A lower bound worked in full for NF₂⁺ with F1–N–F2 at 180°, (4e, 3o)

The model geometry is C2v, with these bond lengths in Å: each N–F 1.23. Angle: F1–N–F2 108°. From there the angle F1–N–F2 is set to 180°. H is the Coulomb Hamiltonian of 4 electrons in the 3 natural orbitals of a ¹A₁ CASSCF/cc-pVDZ solution, with 10 inner orbitals (6 a₁, 4 b₂) kept full.

Orbitals (C2v labels; main atomic weights):
1 (b₁): π(N–F); F 2p 78%, N 2p 22%
2 (a₂): nonbonding π; F 2p 99%
3 (b₁): π*(N–F); N 2p 70%, F 2p 18%, non-valence 12%

With E_pq = Σ_σ a†_pσ a_qσ, and leaving out the constant energy of the nuclei and inner orbitals, H = Σ h_pq E_pq + ½ Σ (pq|rs)(E_pq E_rs − δ_qr E_ps). The integrals below, rounded to whole millihartrees (mEh), define this finite model, whose lower bounds say nothing about the continuum. Those not related to them by permutation symmetry are zero.
h₁₁ = −2467, h₂₂ = −2443, h₃₃ = −1849, h₁₃ = 142
(11|11) = 512, (22|22) = 572, (33|33) = 564, (11|22) = 530, (11|33) = 501, (22|33) = 484
(12|12) = 288, (13|13) = 118, (23|23) = 122
(11|13) = −66, (12|23) = −174, (13|22) = −116, (13|33) = 8

Enclose its lowest singlet energy E by a trial state and a certificate short enough to check.

Energy bounds are rounded outwards (lower ones down, upper ones up), and floors on eigenvalues are rounded down. Gaps come from the printed energies.

The determinant Φ with occupations |220⟩ has E₀ = 2h₁₁ + 2h₂₂ + (11|11) + (22|22) + 4(11|22) − 2(12|12) = −7192. These orthogonal functions have its spin:
E₃₂²Φ/2, with coupling to Φ (23|23) = 122, lies −2h₂₂ + 2h₃₃ − (22|22) + (33|33) − 4(11|22) + 4(11|33) + 2(12|12) − 2(13|13) = 1404 above it
E₃₁²Φ/2, with coupling to Φ (13|13) = 118, lies −2h₁₁ + 2h₃₃ − (11|11) + (33|33) − 4(11|22) + 4(22|33) + 2(12|12) − 2(23|23) = 1436 above it
On Φ and these, H − E₀ has the lower triangle [0; 122, 1404; 118, 288, 1436]. The coefficients 1, −0.07, −0.07 give E ≤ −7192 − 16.8616/1.0098 ≤ −7208.69. Full CI, which is numerically exact, gives E ≤ −7208.716, so the correlation energy E₀ − E is 16.716 mEh.

On 4 electrons, H is a sum over pairs of K = (h + h′)/3 + v, where h and h′ act on the pair's two electrons and v is their repulsion. A singlet has on average 3 singlet and 3 triplet pairs. Each costs at least K's lowest eigenvalue for its spin (the D condition). The normalized pair 11 has 2×(−2467)/3 + 512 = −1132.7, and 12 has (−2467 − 2443)/3 + 530 ± 288. Here are K's blocks, as rounded lower triangles, each with a floor on its eigenvalues that was proved by exact elimination.
Singlet 11, 13, 22, 33: [−1132.7; −26.4, −819.7; 288.0, −246.1, −1056.7; 118.0, 78.3, 122.0, −668.7] ≥ −1424.0
Singlet 12, 23: [−818.7; −242.7, −824.7] ≥ −1064.5
Triplet 12, 23: [−1394.7; −105.3, −1068.7] ≥ −1425.8
Triplet 13: at least −1055.7
So E ≥ −3×1424.0 − 3×1425.8 = −8549.4, a gap of 8020% of the correlation energy.

Holes give the Q condition. The full shell has the Fock elements F₁₁ = −2467 + 512 + 2×530 − 288 + 2×501 − 118 = −299, F₂₂ = −2443 + 572 + 2×530 − 288 + 2×484 − 122 = −253, F₃₃ = −1849 + 564 + 2×501 − 118 + 2×484 − 122 = 445 and F₁₃ = 26, and the energy tr(h + F) = −6866. Its 2 holes have −F for h and the same repulsion, and form one singlet pair.
Singlet 11, 13, 22, 33: [1110.00; −130.11, 473.00; 288.00, −246.07, 1078.00; 118.00, −25.46, 122.00, −326.00] ≥ −342.72
Singlet 12, 23: [1370.00; −316.00, 414.00] ≥ 318.99
So E ≥ −6866 − 342.72 = −7208.72, which is exact but for rounding, since any state of one pair is allowed.